Where the heavier nuclei go in HeH₄⁵⁺ as a piece of the body-centred cubic lattice

Sites 1–5 are fixed at (0,1,0), (1,0,1), (2,1,0), (3,2,1) and (4,3,2), in units of 1.4/√3. Arrangement I has He on 1; II has He on 2; III has He on 3; IV has He on 4; V has He on 5. The other sites hold protons. An electron in ℝ³ has H = −½Δ − Σ Zᵢ/rᵢ in atomic units, Zᵢ being the 5 charges and rᵢ its distances to them. How do I, II, III, IV and V rank by the ground energy E, and by E + U with the nuclear repulsion U?

Bounds are rounded outwards (lower ones down, upper ones up). Differences and the percentage come from the printed bounds.

First, each one's point group, its repulsion, and the upper bound from an atomic orbital exp(−Zᵢrᵢ) on the best site:
I (C₁): U = 5/1.4 + 2/√(7.84/3) + 1/√(15.68/3) + 2/√(21.56/3) + 1/2.8 + 1/√(37.24/3) + 2/√15.68 is in [7.138111, 7.138112]. Site 1 feels the potential 1/1.4 + 1/1.62 + 1/2.68 + 1/3.96 ≈ 1.96, and gives E ≤ −3.94.
II (C₁): U = 6/1.4 + 1/√(7.84/3) + 2/√(15.68/3) + 1/√(21.56/3) + 1/2.8 + 2/√(37.24/3) + 1/√15.68 is in [7.329482, 7.329483]. Site 2 feels the potential 2/1.4 + 1/2.29 + 1/3.52 ≈ 2.15, and gives E ≤ −4.12.
III (C₁): U = 6/1.4 + 2/√(7.84/3) + 1/√(15.68/3) + 1/√(21.56/3) + 2/2.8 + 1/√(37.24/3) + 1/√15.68 is in [7.583978, 7.583979]. Site 3 feels the potential 2/1.4 + 1/1.62 + 1/2.8 ≈ 2.40, and gives E ≤ −4.38.
IV (C₁): U = 6/1.4 + 1/√(7.84/3) + 2/√(15.68/3) + 2/√(21.56/3) + 1/2.8 + 1/√(37.24/3) + 1/√15.68 is in [7.418678, 7.418679]. Site 4 feels the potential 2/1.4 + 1/2.29 + 1/2.68 ≈ 2.24, and gives E ≤ −4.21.
V (C₁): U = 5/1.4 + 1/√(7.84/3) + 1/√(15.68/3) + 1/√(21.56/3) + 2/2.8 + 2/√(37.24/3) + 2/√15.68 is in [6.787469, 6.787470]. Site 5 feels the potential 1/1.4 + 1/2.8 + 1/3.52 + 1/3.96 ≈ 1.61, and gives E ≤ −3.59.

By Lieb's monotonicity theorem, E can't fall if none of the 10 distances shrinks. No matching of equal nuclei does that for any two of I, II, III, IV and V.

Write E = −k²/2. Relative to −½Δ + k²/2, each k/rᵢ has the eigenvalue 1/n on the nth shell of Sturmians (hydrogen orbitals with exponent k) about its site. Raising these to 1/(N+1) past shell N can only strengthen the attraction, and dropping them only weaken it, so finite matrices enclose E (Birman–Schwinger). The table has these enclosures, and how many of the 10 pairs they order.
N | I | II | III | IV | V | by E | by E+U | time
2 | [−5.62, −2.92] | [−5.65, −3.03] | [−5.66, −3.10] | [−5.64, −2.90] | [−5.60, −2.55] | 0 | 0 | 0.1 s
4 | [−4.45, −3.65] | [−4.56, −3.83] | [−4.67, −4.07] | [−4.53, −3.86] | [−4.23, −3.26] | 0 | 0 | 0.2 s
6 | [−4.22, −3.91] | [−4.36, −4.09] | [−4.53, −4.33] | [−4.36, −4.15] | [−3.89, −3.54] | 5 | 0 | 0.5 s
9 | [−4.142, −4.051] | [−4.297, −4.218] | [−4.482, −4.422] | [−4.306, −4.239] | [−3.79, −3.66] | 9 | 3 | 6.4 s

N = 9 leaves open II/IV in E, and I/II, I/V, II/III, II/V, III/IV, III/V, IV/V in E + U. The ground state is invariant under its point group, and the same shells give a floor ρ under the second invariant level. So an invariant Gaussian trial function with variance σ² has Temple's E ≥ ⟨H⟩ − σ²/(ρ − ⟨H⟩).
I: 565 functions (15 s) give E ≤ ⟨H⟩ ≤ −4.107856 and σ² ≤ 0.000126; with ρ = −3.21, E(I) ≥ −4.107856 − 0.000126/0.897856 ≥ −4.10800.
II: 565 functions (16 s) give E ≤ ⟨H⟩ ≤ −4.267951 and σ² ≤ 0.000133; with ρ = −3.16, E(II) ≥ −4.267951 − 0.000133/1.107951 ≥ −4.26808.
III: 565 functions (16 s) give E ≤ ⟨H⟩ ≤ −4.4591227 and σ² ≤ 0.000114; with ρ = −3.07, E(III) ≥ −4.4591227 − 0.000114/1.3891227 ≥ −4.459205.
IV: 565 functions (18 s) give E ≤ ⟨H⟩ ≤ −4.280513 and σ² ≤ 0.000130; with ρ = −3.29, E(IV) ≥ −4.280513 − 0.000130/0.990513 ≥ −4.28065.
V: 565 functions (17 s) give E ≤ ⟨H⟩ ≤ −3.736788 and σ² ≤ 0.000103; with ρ = −3.29, E(V) ≥ −3.736788 − 0.000103/0.446788 ≥ −3.73702.

With the best bounds above, the differences in E are IV − III in [0.17847, 0.17870], II − IV in [0.01243, 0.01270], I − II in [0.15995, 0.16023] and V − I in [0.37083, 0.37122]. So III < IV < II < I < V. The widest enclosure is 0.032% of the least difference between III and V, 0.7221027. The differences in E + U are V − I in [0.02019, 0.02058], II − V in [0.01072, 0.01109], III − II in [0.06324, 0.06346] and IV − III in [0.01317, 0.01340]. So I < V < II < III < IV. I beats V and III beats IV in spite of more repulsion.